Bounds on the barrier to linearity of GaH₂

GaH₂ lies in the yz plane, with z pointing from Ga along the bisector of its two equal bonds. The geometries, and the symmetries whose lowest states are wanted, are (each labelled in its own group):
∠HGaH | Ga–H | state | configuration
120° | 1.60 Å | ²A₁ in C₂v | 8a₁² 4b₂² 9a₁¹
160° | 1.56 Å | ²A₁ in C₂v | 8a₁² 4b₂² 9a₁¹
180° | 1.53 Å | ²B₁u in D₂h | 6ag² 3b₂u² 3b₁u¹

At each geometry Ĥ is the Coulomb Hamiltonian of 5 electrons (28 more are frozen) in 6 orbitals: the highest occupied orbitals of restricted Hartree–Fock in cc-pVTZ, and the virtual combinations that complete the STO-3G space by largest overlap. Its rounded integrals define a finite-basis problem, not the continuum one. Bound the energy differences, in mEh, from k Lanczos steps on each Hartree–Fock (HF) determinant. Bounds are rounded outwards. Widths are taken from the printed bounds; other table entries, intermediate steps and diagnostics use unrounded values.

As exceptions, Ritz differences, bounds on differences and percentages based on them come from bounds that are already rounded. The percentage after “at least” is rounded down.

Count each spectrum from its own HF energy (−1924.397 Eh at 120°), so that the first Lanczos element is a₁ = 0. Later diagonal elements are a_k, and off-diagonal ones b_k. β is the second level rounded down, proved by an untimed Cholesky factorization of the whole matrix with its lowest state lifted. Percentages are the largest uncertified weights of excitations.
∠HGaH | HF energy | states | second level | β | largest part of b₁² | b₁ | a₂ | b₂
120° | 0 | 59 | 70% 8a₁ → 9a₁ | 272 | 21% 8a₁ 4b₂ → 10a₁ 5b₂ | 174.32 | 1120.59 | 318.10
160° | 21.35265 | 59 | 83% 9a₁ → 10a₁ | 184 | 27% 8a₁ 4b₂ → 10a₁ 5b₂ | 180.26 | 1153.72 | 372.43
180° | 36.18988 | 27 | 74% 6ag → 7ag | 459 | 33% 6ag 3b₂u → 7ag 4b₂u | 187.59 | 1161.61 | 413.18

The lowest Ritz value U is an upper bound, and Temple's U − σ²/(β − U) a lower one. Lehmann's, the best from the same moments, is the lowest level after adding the diagonal element that makes β an eigenvalue. Take k = 2. At 120°, U = 1120.59/2 − √(1120.59²/4 + 174.32²) ≈ −26.49, with the residual σ = 318.10×26.49/√(174.32² + 26.49²) = 47.79, so Temple gives −26.49 − 47.79²/298.49 ≈ −34.2. Lehmann's extra element is 272 + 318.10²/(1120.59 − 272 + 174.32²/272) = 377.4, which gives −33.5. At 180°, U = 1161.61/2 − √(1161.61²/4 + 187.59²) ≈ −29.54, with the residual σ = 413.18×29.54/√(187.59² + 29.54²) = 64.27, so Temple gives −29.54 − 64.27²/488.54 ≈ −38.0. Lehmann's extra element is 459 + 413.18²/(1161.61 − 459 + 187.59²/459) = 678.1, which gives −36.7.

To enclose the difference between 180° and 120° (uncertified, 31.48), start from that of the HF energies, add a bound on the first one's correlation energy, and subtract the opposite bound on the second's. The correlation energies shown use Lehmann's bound:
k | ms | correlation, 120° | correlation, 180° | Ritz difference (no bound) | Temple | Lehmann | width/difference
1 | 0.1 | [−111.8, 0] | [−76.7, 0] | 36.2 | [−40.6, 148.0] | [−40.6, 148.0] | 6.0
2 | 0.2 | [−33.5, −26.4] | [−36.7, −29.5] | 33.1 | [24.5, 40.9] | [25.8, 40.2] | 0.46
3 | 0.2 | [−29.5, −28.1] | [−34.0, −32.4] | 31.89 | [29.4, 33.7] | [30.2, 33.3] | 0.098
4 | 0.3 | [−28.85, −28.54] | [−33.52, −33.22] | 31.51 | [30.99, 31.99] | [31.20, 31.82] | 0.020
6 | 0.4 | [−28.745, −28.723] | [−33.456, −33.451] | 31.46 | [31.454, 31.513] | [31.456, 31.484] | 0.00089

Against the uncertified −28.742 and −33.454, the printed upper bounds at k = 4 are off by 0.202 and 0.234, which cancel to 0.032 in their difference. In the enclosure they add, along with Lehmann's 0.108 and 0.066, to 0.61 before its own rounding. The first row to prove that 180° lies above 120° is k = 2. Correlation within this space lowers the difference by at least 13%.

∠HGaH | largest weights (uncertified) | correlation, k = 6 | above 120° | kJ/mol | CCSD(T), kJ/mol
120° | 97% ROHF | [−28.745, −28.723] | 0 | 0 | 0
160° | 97% ROHF | [−30.289, −30.270] | [19.786, 19.828] | [51.94, 52.06] | 51.1
180° | 96% ROHF and 1.2% 3b₂u² → 7ag² | [−33.456, −33.451] | [31.456, 31.484] | [82.58, 82.67] | 80.5

No other symmetry of the same spin in this space falls below these bounds. So in this model any path from 120° through the 180° geometry climbs at least 82.58 kJ/mol; other paths are not bounded. The last column, uncertified, correlates the valence electrons in all of cc-pVTZ. It puts 180° 2.6% below the middle of its interval.